Pairing the squares of a quadratic Hamiltonian

A particle in the plane has coordinates x, y and momenta p, q, with [x, p] = [y, q] = i. Find the lowest energy E₀ of H = (p − 6y)² + (q − x)² + (x + 2y)² + (−2x + y − p)².

E₀ is rounded down, and the product state's energy is rounded up. Percentages come from the rounded numbers as printed.

Number the squared operators in order, with [Lⱼ, Lₖ] = icⱼₖ. Then Lⱼ² + Lₖ² ≥ |cⱼₖ|, the difference being (Lⱼ ± iLₖ)†(Lⱼ ± iLₖ). The pairings give
  c₁₂ = 1 − 6 = −5 and c₃₄ = −1: H ≥ 6
  c₁₃ = −1 and c₄₂ = −1 + 1 = 0: H ≥ 1
  c₁₄ = 2 and c₂₃ = −2: H ≥ 4

Rotating L₂, L₃ and L₄ keeps H, and turns the first pairing's bound into n·(e ± b) for any unit vector n, where e and b are the two columns above. A rotation of all four makes two pairs that commute with each other, so the best n is sharp. Here e + b = (−6, −1, 0) and e − b = (−4, −1, 4), with squared lengths 37 and 33. So E₀ = √37 > 6.0827.

With symmetrized products, H = 6x² + 4xp − 2xq + 41y² − 14yp + 2p² + q². The best centred product state has √(6·2 − 2²) + √(41·1) = 2√2 + √41 < 9.2316, which is 52% too high, while the best plain pairing, 6, is 1.4% too low.